Two-electron density-matrix bounds for BeO⁻ at 1.6 Å, (9e, 8o)

The bond is stretched from 1.37 to 1.6 Å. H is the Coulomb Hamiltonian of 9 electrons in the 8 natural orbitals of a ²A₁ CASSCF/cc-pVDZ solution, with 2 inner orbitals (2 a₁) kept full. This finite model is defined by its integrals in double precision, and its lower bounds say nothing about the continuum.

Orbitals (C2v labels; main atomic weights):
1 (a₁): O 2sσ
2 (a₁): σ; O 2p 77%, Be 2s 16%
3 (b₁), 4 (b₂): π; O 2p 87%, Be 2p 12%
5 (a₁): σ on Be; Be 2s 63%, Be 2p 27%
6 (b₁), 7 (b₂): π*; Be 2p 67%, O 2p 12%, non-valence 21%
8 (a₁): σ*; Be 2p 48%, Be 2s 14%, non-valence 27%

The determinant Φ with occupations |22221000⟩ and unpaired spins up lies at −89.4340 hartree. E is H's lowest doublet eigenvalue, in millihartree (mEh) from there, and −E will be called the correlation energy. How closely does each positivity condition bound E, and what does it forbid?

Energy bounds are rounded outwards (lower ones down, upper ones up). The gaps and percentages that follow come from the printed numbers, and are rounded down where marked ≥.

⟨H⟩ is linear in the one- and two-electron density matrices (the moments), so its minimum under conditions that every state obeys is a lower bound, here certified in interval arithmetic. The minimizing moments are called the optimum. With annihilators a, occupations n = a†a and their total N, ⟨B†B⟩ ≥ 0 for any linear combination B of monomials aa (D), a†a† (Q) or a†a (G). For aaa (T1) or a†aa (T2), the three-electron terms cancel in ⟨B†B + BB†⟩ ≥ 0. With S_z = S = 1/2, the sum rules are ⟨X(N↑ − 5)⟩ = ⟨X(N↓ − 4)⟩ = ⟨XS₊⟩ = 0 for X = 1 or a†a. They fix 10 ↑↑, 20 ↑↓ and 6 ↓↓ electron pairs, and 3, 12 and 6 hole pairs. The 876 distinct moments fill blocks of these sizes.
operators | A₁ | A₂ | B₁ | B₂
D, Q, ΔS_z = 0 | 24 | 8 | 16 | 16
D, Q, ΔS_z = ±1 | 8 | 4 | 8 | 8
G, ΔS_z = 0 | 48 | 16 | 32 | 32
G, ΔS_z = ±1 | 24 | 8 | 16 | 16
T1, ΔS_z = ±1/2 | 64 | 48 | 56 | 56
T1, ΔS_z = ±3/2 | 12 | 16 | 14 | 14
T2, ΔS_z = ±1/2 | 224 | 144 | 184 | 184
T2, ΔS_z = ±3/2 | 64 | 48 | 56 | 56

H couples Φ by V = 248 mEh to a function with occupations |22111110⟩ that lies Δ = 1287 above it, so those two alone reach about Δ/2 − √(V² + Δ²/4) = −46. Full CI (616 ²A₁ functions) gives a state Ψ with the leading weights |22221000⟩ 0.926, |22111110⟩ 0.016, |22021200⟩ 0.011, |22201020⟩ 0.011, |21121101⟩ 0.0085, |21211011⟩ 0.0085 and occupations 1.998, 1.962, 1.944, 1.944, 1.005, 0.057, 0.057, 0.034. Ψ proves E ≤ −138.073 and is numerically exact, so a lower bound's gap to that is its own slack. Among cheaper upper bounds, CISD (79 functions) gives −126.6, CISDT (258 functions) gives −128.8 and CISDTQ (478 functions) gives −137.48, with excitations counted by orbital occupations.

In the ladder, Pauli caps each spin orbital at one electron. An eigenvalue is the least value of a condition's mean square over B with coefficients of norm 1, and the last column has those below −10⁻⁵ of the next two conditions, at each optimum.
conditions | E ≥ | gap | gap over −E | seconds | eigenvalues
D | −5137 | 4998.927 | 3620% | 0.4 | Q −2.7, G −11
D+Pauli | −3981 | 3842.927 | 2783% | 0.3 | Q −0.99, G −5.3
DQ | −1022 | 883.927 | 640% | 0.3 | G −1.6, T1 −0.37
DG | −162.2 | 24.127 | 17% | 0.6 | Q −0.055, T1 −0.047
DQG | −146.25 | 8.177 | 5.9% | 0.8 | T1 −0.0038, T2 −0.0061
DQG+T1 | −143.50 | 5.427 | 3.9% | 1.3 | T2 −0.0022
DQG+T2 | −138.888 | 0.815 | 0.59% | 8.0 | –
DQG+T1+T2 | −138.888 | 0.815 | 0.59% | 12 | –

D alone lets orbital 1 [O 2sσ] hold 4.10 electrons, and Pauli closes 23% of the D gap.

The D+Pauli optimum violates Q, for example on orbitals 1 [O 2sσ] and 5 [σ on Be]. For B = a†₁↑a†₅↓, B†B = (1−n₁↑)(1−n₅↓) = 1 − n₁↑ − n₅↓ + n₁↑n₅↓ has the mean 0.001 in Ψ, but −0.793 in that optimum. In all, Q closes 77% of the D+Pauli gap. Imposing this inequality alone gives E ≥ −3959, or 0.7% of the gain from Q. All of Q on these 2 orbitals gives E ≥ −3794, or 6.3% of that gain.

The DQ optimum violates G, for example on orbitals 6, 7 [π*]. Take B₁ = a†₇↑a₆↓ and B₂ = a†₆↑a₇↓.
rounded mean of | Ψ | DQ
B₁†B₁ = n₆↓(1−n₇↑) = n₆↓ − n₆↓n₇↑ | 0.020 | −0.029
B₂†B₂ = (1−n₆↑)n₇↓ = n₇↓ − n₆↑n₇↓ | 0.020 | −0.029
B₁†B₂ = a†₆↓a₇↑a†₆↑a₇↓ = −a†₆↑a†₆↓a₇↓a₇↑ | −0.003 | −0.093
The last column's −0.029 for B₁ is already impossible, and the cross term makes it worse. For B = B₁ + B₂, ⟨B†B⟩ = −0.029 − 0.029 − 2×0.093 = −0.244, against 0.034 in Ψ. In all, G closes 99.1% of the DQ gap. Imposing this 2×2 block alone gives E ≥ −1020, or 0.2% of the gain from G. All of G on these 2 orbitals gives E ≥ −1015, or 0.8% of that gain.

The DG optimum violates Q, for example on orbitals 3 [π] and 6 [π*]. Take B₁ = a†₆↑a†₆↓ and B₂ = a†₃↑a†₃↓.
rounded mean of | Ψ | DG
B₁†B₁ = (1−n₆↑)(1−n₆↓) = 1 − n₆↑ − n₆↓ + n₆↑n₆↓ | 0.957 | 0.952
B₂†B₂ = (1−n₃↑)(1−n₃↓) = 1 − n₃↑ − n₃↓ + n₃↑n₃↓ | 0.013 | 0.006
B₁†B₂ = a₆↓a₆↑a†₃↑a†₃↓ = a†₃↑a†₃↓a₆↓a₆↑ | −0.107 | −0.124
In the last column the cross term's size exceeds the Cauchy–Schwarz limit √(0.952×0.006) = 0.076. For B = B₁ + 6B₂, ⟨B†B⟩ = 0.952 + 36×0.006 − 12×0.124 = −0.320, against 0.141 in Ψ. In all, Q closes 66% of the DG gap. Imposing this 2×2 block alone gives E ≥ −161.9, or 1.9% of the gain from Q. All of Q on these 2 orbitals gives E ≥ −161.9, or 1.9% of that gain.

The DQG optimum violates T1, for example on orbitals 3 [π], 5 [σ on Be], 6 [π*] and 8 [σ*]. Take B₁ = a₈↑a₅↓a₃↓ and B₂ = a₆↓a₅↓a₅↑ (braces are anticommutators).
rounded mean of | Ψ | DQG
{B₁†, B₁} = n₃↓n₅↓n₈↑ + (1−n₃↓)(1−n₅↓)(1−n₈↑) = 1 − n₃↓ − n₅↓ − n₈↑ + n₃↓n₅↓ + n₃↓n₈↑ + n₅↓n₈↑ | 0.0228 | 0.0257
{B₂†, B₂} = n₅↑n₅↓n₆↓ + (1−n₅↑)(1−n₅↓)(1−n₆↓) | 0.0023 | 0.0007
{B₁†, B₂} = [n₅↓ + (1−n₅↓)]a†₃↓a†₈↑a₆↓a₅↑ = a†₃↓a†₈↑a₆↓a₅↑ | −0.0047 | −0.0065
In the last column the cross term's size exceeds the Cauchy–Schwarz limit √(0.0257×0.0007) = 0.0042. For B = B₁ + 3B₂, ⟨B†B + BB†⟩ = 0.0257 + 9×0.0007 − 6×0.0065 = −0.0070, against 0.0153 in Ψ. In all, T1 closes 34% of the DQG gap. Imposing this 2×2 block alone gains next to nothing. All of T1 on these 4 orbitals gives E ≥ −146.13, or 4.4% of the gain from T1.

The DQG optimum violates T2, for example on orbitals 3, 4 [π] and 6, 7 [π*]. Take B₁ = a†₃↑a₄↓a₄↑ and B₂ = a†₆↓a₇↓a₄↓.
rounded mean of | Ψ | DQG
{B₁†, B₁} = (1−n₃↑)n₄↑n₄↓ + n₃↑(1−n₄↑)(1−n₄↓) = n₃↑ − n₃↑n₄↑ − n₃↑n₄↓ + n₄↑n₄↓ | 0.0299 | 0.0333
{B₂†, B₂} = n₄↓(1−n₆↓)n₇↓ + (1−n₄↓)n₆↓(1−n₇↓) | 0.0024 | 0.0004
{B₁†, B₂} = −[n₄↓ + (1−n₄↓)]a†₄↑a†₆↓a₇↓a₃↑ = −a†₄↑a†₆↓a₇↓a₃↑ | 0.0053 | 0.0081
In the last column the cross term's size exceeds the Cauchy–Schwarz limit √(0.0333×0.0004) = 0.0036. For B = B₁ − 3B₂, ⟨B†B + BB†⟩ = 0.0333 + 9×0.0004 − 6×0.0081 = −0.0117, against 0.0197 in Ψ. In all, T2 closes 90% of the DQG gap. Imposing this 2×2 block alone gains next to nothing. All of T2 on these 4 orbitals gives E ≥ −146.07, or 2.4% of the gain from T2.

The DQG+T1 optimum violates T2, for example on orbitals 1 [O 2sσ] and 8 [σ*]. For B = a†₁↓a₈↓a₁↑, {B†, B} = n₁↑(1−n₁↓)n₈↓ + (1−n₁↑)n₁↓(1−n₈↓) = n₁↓ − n₁↑n₁↓ + n₁↑n₈↓ − n₁↓n₈↓ has the mean 0.0002 in Ψ, but −0.0003 in that optimum. In all, T2 closes 85% of the DQG+T1 gap. Imposing this inequality alone gains next to nothing. All of T2 on these 2 orbitals gives E ≥ −143.48, or 0.4% of the gain from T2.

The optima's moments, here and above, are uncertified. In this selection, n with no arrow counts both spins, and S is an orbital's spin.
rounded mean of | Ψ | DQG+T1+T2 | DQG+T1 | DQG | DQ
n₁ | 1.998 | 1.998 | 1.997 | 1.995 | 1.740
n₂ | 1.962 | 1.961 | 1.958 | 1.956 | 1.545
n₃, n₄ | 1.944 | 1.943 | 1.938 | 1.934 | 1.565
n₅ | 1.005 | 1.005 | 1.009 | 1.015 | 1.218
n₆, n₇ | 0.057 | 0.058 | 0.062 | 0.064 | 0.491
n₈ | 0.034 | 0.034 | 0.036 | 0.037 | 0.386
a†₆↑a†₆↓a₃↓a₃↑ | −0.107 | −0.108 | −0.112 | −0.110 | −0.353
a†₈↑a†₈↓a₂↓a₂↑ | −0.070 | −0.071 | −0.075 | −0.078 | −0.185
a†₆↑a†₆↓a₁↓a₁↑ | −0.017 | −0.017 | −0.022 | −0.026 | −0.004
S₃·S₆ | −0.018 | −0.018 | −0.020 | −0.019 | 0.013
S₂·S₈ | −0.011 | −0.011 | −0.011 | −0.011 | −0.018

So −138.888 ≤ E ≤ −138.073. CISD provably holds at least 126.6/146.25 ≥ 86.5% of the correlation energy by DQG, and 126.6/138.888 ≥ 91.1% by DQG+T1+T2.